Exact dimer ground states of a spin-(½, ½, 1) chain with one dimer and a lone spin per cell

Each cell n ∈ ℤ has spins aₙ, bₙ and cₙ of lengths ½, ½ and 1 (ħ = 1), in that order. With Tₙ = aₙ + bₙ,

H = D + λV, D = Σₙ 0.5 Tₙ², V = Σₙ [aₙ·Tₙ₊₁ + cₙ·Tₙ₊₁ + aₙ₊₁·Tₙ].

Singlets on these dimers have energy 0. Bracket the range −λ₋ ≤ λ ≤ λ₊ in which no state is lower.

Bounds are rounded outwards (lower ones down, upper ones up), but values after ≈ are rounded to the nearest. Percentages come from the printed bounds.

If C is a spin, or a sum of spins, outside a dimer of total spin T, and has length at most ℓ, then −r T²/2 ≤ C·T ≤ ℓ T²/2, with r = 1 for ℓ = ½ and ℓ + 1 otherwise, the triplet being the worst case. H ≥ 0 as long as each dimer's term in D pays for its terms in λV.

For λ > 0, the terms of V, grouped by dimer, obey (aₙ₋₁ + cₙ₋₁ + aₙ₊₁)·Tₙ ≥ −3 Tₙ²/2, so λ₊ ≥ 1/3.

Any state with ⟨λV⟩ < 0 wins once |λ| > ⟨D⟩/|⟨V⟩|. Trial states that gained little or nothing are left out. As a product state that repeats every two cells, couple c₁ with b₂ to total spin ½, pointing down, so that ⟨c₁·b₂⟩ = −1, ⟨cᶻ₁⟩ = −2/3 and ⟨bᶻ₂⟩ = 1/6; couple a₂ + c₂ (spin 3/2) with a₃ to total spin 1, pointing up, so that ⟨a₂·a₃⟩ = −5/12, ⟨c₂·a₃⟩ = −5/6, ⟨aᶻ₂⟩ = 5/12, ⟨cᶻ₂⟩ = 5/6 and ⟨aᶻ₃⟩ = −1/4; point b₁ down. Per cell this has ⟨D⟩ = 61/72 and ⟨V⟩ = −293/144, so λ₊ ≤ 122/293 ≈ 0.4164. The best state of a finite run, with singlets and unpolarized lone spins elsewhere, gives λ₊ ≤ 2/5 on c₁…b₃ (total spin 0), 0.3874 on a₁…b₃ (0), 0.3789 on c₁…b₄ (0) and 0.3715 on a₁…b₄ (1). Matrix-product states of bond dimension χ give λ₊ ≤ 0.9079/2.5397 ≤ 0.3575 (χ = 4), 0.8136/2.3178 ≤ 0.3511 (χ = 8) and 0.7963/2.2741 ≤ 0.3502 (χ = 16). Sharing each term among its copies in a cluster, equally or optimally, gives these lower bounds on λ₊:

best cluster tried of each length | equal shares | optimized | short of 0.3502 by | time
a₁…b₂ | 0.224 | 0.2899 | 17% | 0.03 s
c₁…b₃ | 0.292 | 0.292 | 17% | 0.04 s
a₁…a₃ | 0.215 | 0.333 | 4.9% | 0.05 s
a₁…b₃ | 0.258 | 0.3334 | 4.8% | 0.09 s
c₁…b₄ | 0.314 | 0.3338 | 4.7% | 0.3 s
a₁…a₄ | 0.2569 | 0.335 | 4.3% | 1 s
a₁…b₄ | 0.278 | 0.337 | 3.8% | 8 s

So 0.337 ≤ λ₊ ≤ 0.3502. The lower bound comes from the row a₁…b₄, and the upper from the state with χ = 16, by separate certificates that are not printed.

For λ < 0, the terms of −V, grouped by dimer, obey −(aₙ₋₁ + cₙ₋₁ + aₙ₊₁)·Tₙ ≥ −2 Tₙ²/2, so λ₋ ≥ 1/2.

As a product state that repeats every cell, point a₁, b₁, c₁ up. Per cell this has ⟨D⟩ = 1 and ⟨V⟩ = 2, so λ₋ ≤ 1/2. So λ₋ = 1/2 exactly.